The anatomy of a DQG certificate for isothiazole (C₃H₃NS) with C2–H2 at 2.2 Å, (12e, 11o)

The model geometry is planar Cs, with these bond lengths in Å: C1–C2 1.41; C1–C3 1.36; C2–N 1.31; N–S 1.63; C3–S 1.71; C1–H1 1.07; C2–H2 1.08; C3–H3 1.07. Angles: C3–C1–C2 110°, N–C2–C1 116°, H1–C1–C2 125°, H2–C2–C1 125°, H3–C3–C1 129°. From there C2–H2 is set to 2.2 Å, the pieces moving rigidly. H is the Coulomb Hamiltonian of 12 electrons in the 11 natural orbitals of a ¹A′ CASSCF/6-31G solution, with 16 inner orbitals (15 a′, 1 a″) kept full. This finite model is defined by its integrals in double precision, and its lower bounds say nothing about the continuum.

Orbitals (Cs labels; main atomic weights):
1 (a″): π(N–S, C3–S); S 3p 81%, N 2p 10%
2 (a′): σ(C1–C2); C1 2p 39%, C2 2p 29%, C2 2s 20%
3 (a′): σ(C3–S); S 3p 50%, C3 2p 35%
4 (a″): π(C–C); C1 2p 47%, C2 2p 29%
5 (a″): π(C2–N); N 2p 47%, C3 2p 27%
6 (a′): σ(C2–H2); H2 1s 49%, C2 2p 35%
7 (a′): σ*(C2–H2); H2 1s 50%, C2 2p 32%
8 (a″): π*(C–N, N–S, C–S); N 2p 34%, C3 2p 26%, C2 2p 22%
9 (a″): π*(C–C); C1 2p 44%, C2 2p 29%
10 (a′): σ*(C3–S); S 3p 40%, C3 2p 32%
11 (a′): σ*(C1–C2); C1 2p 31%, C2 2p 30%, C1 2s 17%

The determinant Φ with occupations |22222200000⟩ lies at −566.9289 hartree. E is H's lowest singlet eigenvalue, in millihartree (mEh) from there, and −E will be called the correlation energy. Which spin and symmetry blocks of the D, Q and G conditions carry the lower bound, and which squares hold its slack?

Energy bounds are rounded outwards (lower ones down, upper ones up). The gaps and percentages that follow come from the printed numbers, except the channels' shares in Φ and Ψ, which are rounded to add up to 100%.

⟨H⟩ is linear in the one- and two-electron density matrices (the moments), so its minimum under conditions that every state obeys is a lower bound, here certified in interval arithmetic. The minimizing moments are called the optimum. With annihilators a, occupations n = a†a and their total N, ⟨B†B⟩ ≥ 0 for any linear combination B of monomials aa (D), a†a† (Q) or a†a (G). The moments are spin-invariant, and obey the sum rules ⟨X(N − 12)⟩ = ⟨XS_z⟩ = 0 for X = 1 or a†a. So the 12 electrons form 21 singlet and 45 triplet pairs, and the 10 holes 15 and 30. The singlet operators are P(p,q) = (a_p↑a_q↓ + a_q↑a_p↓)/√2, P(p,p) = a_p↑a_p↓ and C(p,q) = (a†_p↑a_q↑ + a†_p↓a_q↓)/√2, and the triplets are represented by R(p,q) = a_p↑a_q↑ and M(p,q) = a†_p↑a_q↓. Each condition thus splits into a singlet and a triplet channel, which are matrices with a row for each operator.

Full CI (30,592 ¹A′ functions) gives a state Ψ with the leading weights |22222200000⟩ 0.751, |22222020000⟩ 0.134, |22220202000⟩ 0.026, |22211201100⟩ 0.018, |22202200200⟩ 0.0079, |22022200020⟩ 0.0061 and occupations 1.988, 1.981, 1.972, 1.937, 1.893, 1.689, 0.312, 0.115, 0.067, 0.029, 0.018. Ψ proves E ≤ −196.8 and is numerically exact, so a lower bound's gap to that is its own slack. DQG gives E ≥ −224.2 in 2.8 s, a gap of 27.4 mEh, or 14% of the correlation energy.

The multipliers found write H − L = Σ w B†B, with L the bound and w ≥ 0 in mEh, up to the sum rules and the spin average. So in Φ the squares add up to −L = 224.2 mEh. These are the largest, with the leading terms of each normalized B (all such details are uncertified).
block | terms of B that annihilate Φ | its other terms | w | ⟨B†B⟩ in Φ | product
G singlet A′ | 0.66 C(2,11) − 0.29 C(3,10) − 0.27 C(11,11) + … | −0.25 C(2,2) − 0.12 C(4,4) + 0.12 C(6,6) + 0.11 C(1,1) + 0.10 C(9,4) + … | 1203 | 0.023 | 27.7
G singlet A′ | 0.79 C(3,10) + 0.34 C(2,11) − 0.22 C(5,8) + … | −0.10 C(8,5) + 0.10 C(10,3) − 0.07 C(1,1) + 0.06 C(9,4) + 0.06 C(4,4) + … | 845 | 0.033 | 27.9
G singlet A′ | 0.43 C(6,7) + 0.34 C(7,7) − 0.34 C(2,11) + … | 0.35 C(6,6) − 0.24 C(2,2) − 0.20 C(3,3) + 0.20 C(7,6) + 0.11 C(5,5) + … | 577 | 0.047 | 27.1
G singlet A′ | 0.42 C(10,10) − 0.32 C(11,11) − 0.27 C(4,8) + … | 0.39 C(3,3) − 0.31 C(2,2) + 0.18 C(1,1) − 0.18 C(6,6) + 0.08 C(7,6) + … | 1344 | 0.017 | 22.8
That is 47% of the sum.

In Ψ they add up to the gap, and the bound would be exact if every B annihilated Ψ. These are the largest there.
block | terms of B that annihilate Φ | its other terms | w | ⟨B†B⟩ in Ψ | product
G singlet A′ | 0.42 C(10,10) − 0.32 C(11,11) − 0.27 C(4,8) + … | 0.39 C(3,3) − 0.31 C(2,2) + 0.18 C(1,1) − 0.18 C(6,6) + 0.08 C(7,6) + … | 1344 | 0.0017 | 2.28
G singlet A′ | 0.66 C(2,11) − 0.29 C(3,10) − 0.27 C(11,11) + … | −0.25 C(2,2) − 0.12 C(4,4) + 0.12 C(6,6) + 0.11 C(1,1) + 0.10 C(9,4) + … | 1203 | 0.0014 | 1.68
G singlet A″ | 0.48 C(9,11) + 0.42 C(2,8) − 0.31 C(5,11) + … | 0.05 C(9,6) + 0.04 C(8,2) − 0.03 C(7,4) + 0.02 C(7,5) − 0.01 C(11,5) + … | 247 | 0.0055 | 1.36
G singlet A′ | 0.49 C(5,8) − 0.31 C(6,7) + 0.30 C(8,8) + … | 0.30 C(5,5) − 0.28 C(6,6) − 0.12 C(7,6) + 0.10 C(8,5) − 0.07 C(3,3) + … | 430 | 0.0022 | 0.946
That is 23% of the sum.

Each channel's share of those two sums, over all its squares before rounding, and the bound without it:
channel | rows | in Φ | in Ψ | E ≥ without it | factor on the gap
D singlet | 66 | 9% | 6% | −229.3 | ×1.19
D triplet | 55 | < 1% | 4% | −224.7 | ×1.02
Q singlet | 66 | 17% | 9% | −234.6 | ×1.38
Q triplet | 55 | < 1% | 7% | −226.4 | ×1.08
G singlet | 121 | 61% | 55% | −1610 | ×51.6
G triplet | 121 | 13% | 19% | −240.4 | ×1.59

Without the G singlet, the optimum violates G, for example on orbitals 4 [π(C–C)], 5 [π(C2–N)], 8 [π*(C–N, N–S, C–S)] and 9 [π*(C–C)]. Take B₁ = a†₅↑a₄↑, B₂ = a†₈↑a₉↑ and B₃ = a†₈↓a₉↓.
rounded mean of | Ψ | optimum
B₁†B₁ = n₄↑(1−n₅↑) = n₄↑ − n₄↑n₅↑ | 0.050 | 0.194
B₂†B₂ = (1−n₈↑)n₉↑ = n₉↑ − n₈↑n₉↑ | 0.030 | 0.176
B₃†B₃ = (1−n₈↓)n₉↓ = n₉↓ − n₈↓n₉↓ | 0.030 | 0.176
B₁†B₂ = a†₄↑a₅↑a†₈↑a₉↑ = a†₄↑a†₈↑a₉↑a₅↑ | 0.012 | 0.224
B₁†B₃ = a†₄↑a₅↑a†₈↓a₉↓ = a†₄↑a†₈↓a₉↓a₅↑ | 0.024 | 0.186
B₂†B₃ = a†₉↑a₈↑a†₈↓a₉↓ = −a†₈↓a†₉↑a₉↓a₈↑ | 0.009 | −0.053
For B = B₁ − B₂ − B₃, the last column gives ⟨B†B⟩ = 0.194 + 0.176 + 0.176 − 2×0.224 − 2×0.186 − 2×0.053 = −0.380, against 0.056 in Ψ.

Without the G triplet, the optimum violates G, for example on orbitals 3 [σ(C3–S)] and 10 [σ*(C3–S)]. Take B₁ = a†₃↑a₃↓ and B₂ = a†₁₀↑a₁₀↓.
rounded mean of | Ψ | optimum
B₁†B₁ = (1−n₃↑)n₃↓ = n₃↓ − n₃↑n₃↓ | 0.005 | 0.002
B₂†B₂ = (1−n₁₀↑)n₁₀↓ = n₁₀↓ − n₁₀↑n₁₀↓ | 0.006 | 0.000
B₁†B₂ = a†₃↓a₃↑a†₁₀↑a₁₀↓ = a†₃↓a†₁₀↑a₁₀↓a₃↑ | −0.005 | −0.009
In the last column B₂ has a mean square of about zero, which by Cauchy–Schwarz leaves no room for such a cross term. For B = B₁ + B₂, ⟨B†B⟩ = 0.002 + 0.000 − 2×0.009 = −0.016, against 0.001 in Ψ.

Without the Q singlet, the optimum violates Q, for example on orbitals 3 [σ(C3–S)], 6 [σ(C2–H2)] and 7 [σ*(C2–H2)]. Take B₁ = a†₃↑a†₃↓ and B₂ = a†₆↑a†₇↓.
rounded mean of | Ψ | optimum
B₁†B₁ = (1−n₃↑)(1−n₃↓) = 1 − n₃↑ − n₃↓ + n₃↑n₃↓ | 0.009 | 0.009
B₂†B₂ = (1−n₆↑)(1−n₇↓) = 1 − n₆↑ − n₇↓ + n₆↑n₇↓ | 0.003 | −0.001
B₁†B₂ = a₃↓a₃↑a†₆↑a†₇↓ = a†₆↑a†₇↓a₃↓a₃↑ | 0.000 | 0.034
The last column's −0.001 for B₂ is already impossible, and the cross term makes it worse. For B = B₁ − B₂, ⟨B†B⟩ = 0.009 − 0.001 − 2×0.034 = −0.060, against 0.012 in Ψ.

Without the D singlet, the optimum violates D, for example on orbitals 6 [σ(C2–H2)], 7 [σ*(C2–H2)] and 10 [σ*(C3–S)]. Take B₁ = a₆↓a₆↑, B₂ = a₇↓a₇↑ and B₃ = a₁₀↓a₁₀↑.
rounded mean of | Ψ | optimum
B₁†B₁ = n₆↑n₆↓ | 0.839 | 0.842
B₂†B₂ = n₇↑n₇↓ | 0.151 | 0.144
B₃†B₃ = n₁₀↑n₁₀↓ | 0.009 | 0.010
B₁†B₂ = a†₆↑a†₆↓a₇↓a₇↑ | −0.354 | −0.352
B₁†B₃ = a†₆↑a†₆↓a₁₀↓a₁₀↑ | 0.000 | 0.010
B₂†B₃ = a†₇↑a†₇↓a₁₀↓a₁₀↑ | 0.000 | −0.033
For B = B₁ + 2B₂ + 2B₃, the last column gives ⟨B†B⟩ = 0.842 + 4×0.144 + 4×0.010 − 4×0.352 + 4×0.010 − 8×0.033 = −0.174, against 0.063 in Ψ.

Without the Q triplet, the optimum violates Q, for example on orbitals 1 [π(N–S, C3–S)] and 8 [π*(C–N, N–S, C–S)]. For B = a†₁↑a†₈↑, B†B = (1−n₁↑)(1−n₈↑) = 1 − n₁↑ − n₈↑ + n₁↑n₈↑ has the mean 0.0018 in Ψ, but −0.0012 in that optimum.

Dropping a single symmetry block of G gives these lower bounds, and factors on the gap.
symmetry | rows | singlet | triplet
A′ | 61 | −1594 (×51.0) | −240.2 (×1.58)
A″ | 60 | −231.9 (×1.28) | −224.7 (×1.02)